The binding threshold of a well with an algebraic tail in two dimensions

(a) A particle in two dimensions has H = −∇² + V with V = gP and P = 1/(1 + r²) − 2/(1 + r²)³ (ħ²/2m = 1). Enclose the coupling g* > 0 above which it has a negative level with angular momentum ℓ = 3.
(b) As in (a), with P = 1/(1 + r²) − 3/(1 + r²)³.

Bounds are rounded outwards (lower ones down, upper ones up). Gaps and percentages come from the rounded numbers as printed.

(a) Writing ψ = r³e^(3iθ)f(r) makes f a radial function in 8 dimensions, with ∇²f = f″ + 7f′/r and weight r⁷. Put y = 1/(1 + r²) ∈ (0, 1], so that y′ = −2ry², r² = 1/y − 1 and P = y − 2y³. For real W(r), integrating ‖f′ + Wf‖² by parts gives H = A†A + U, with A = d/dr + W and U = V + div W − W², where div W = W′ + 7W/r. As A†A ≥ 0, H ≥ inf U, and a number lies under U if the difference can be written with no negative term. If U ≥ 0 at some g, nothing binds there or at any smaller g.

At g = 109, W = 41ry/3 has
  div W = 82y + 82y²/3 and W² = 1681y/9 − 1681y²/9
  U = 38y/9 + 1927y²/9 − 218y³ = y(1 − y)(35/9 + 218y) + y/3 ≥ 0
so g* ≥ 109.

At g = 211, W = r(17y + 10y²) has
  div W = 102y + 74y² + 40y³ and W² = 289y + 51y² − 240y³ − 100y⁴
  U = 24y + 23y² − 142y³ + 100y⁴ = y(y − 4/5)²(18 + 100y) + y(312/25 − 61y/5) ≥ 0
so g* ≥ 211.

Take f = φ = y¹³. Averaging over the normalized φ², ⟨yⁿ⁺¹⟩/⟨yⁿ⟩ = (n + 22)/(n + 26), so ⟨y⟩ = 11/13, ⟨y²⟩ = 253/351 and ⟨y³⟩ = 506/819. Then
  kinetic = ⟨676y − 676y²⟩ = 572 − 13156/27 = 2288/27
  potential/g = ⟨y − 2y³⟩ = 11/13 − 1012/819 = −319/819
so it binds once g > (2288/27)/(319/819) = 18928/87, and g* ≤ 18928/87 < 217.6.

So 211.0 ≤ g* ≤ 217.6, a gap of 3.0% of g* itself. Numerically (uncertified) g* ≈ 217.44. On the same scale the lower bounds 109.0 and 211.0 miss it by 50% and 3.0%, and the upper by 0.074%.

(b) Put y = 1/(1 + r²) ∈ (0, 1], so that y′ = −2ry², r² = 1/y − 1 and P = y − 3y³.

At g = 38, W = 19ry/2 has
  div W = 57y + 19y² and W² = 361y/4 − 361y²/4
  U = 19y/4 + 437y²/4 − 114y³ = y(1 − y)(19/4 + 114y) ≥ 0
so g* ≥ 38.

At g = 74, W = r(12y + 7y²) has
  div W = 72y + 52y² + 28y³ and W² = 144y + 24y² − 119y³ − 49y⁴
  U = 2y + 28y² − 75y³ + 49y⁴ = 49y²(y − 75/98)² + y(2 − 137y/196) ≥ 0
so g* ≥ 74.

Take f = φ = y⁹. Averaging over the normalized φ², ⟨yⁿ⁺¹⟩/⟨yⁿ⟩ = (n + 14)/(n + 18), so ⟨y⟩ = 7/9, ⟨y²⟩ = 35/57 and ⟨y³⟩ = 28/57. Then
  kinetic = ⟨324y − 324y²⟩ = 252 − 3780/19 = 1008/19
  potential/g = ⟨y − 3y³⟩ = 7/9 − 28/19 = −119/171
so it binds once g > (1008/19)/(119/171) = 1296/17, and g* ≤ 1296/17 < 76.24.

So 74.00 ≤ g* ≤ 76.24, a gap of 2.9% of g* itself. Numerically (uncertified) g* ≈ 76.108. On the same scale the lower bounds 38.00 and 74.00 miss it by 50% and 2.8%, and the upper by 0.17%.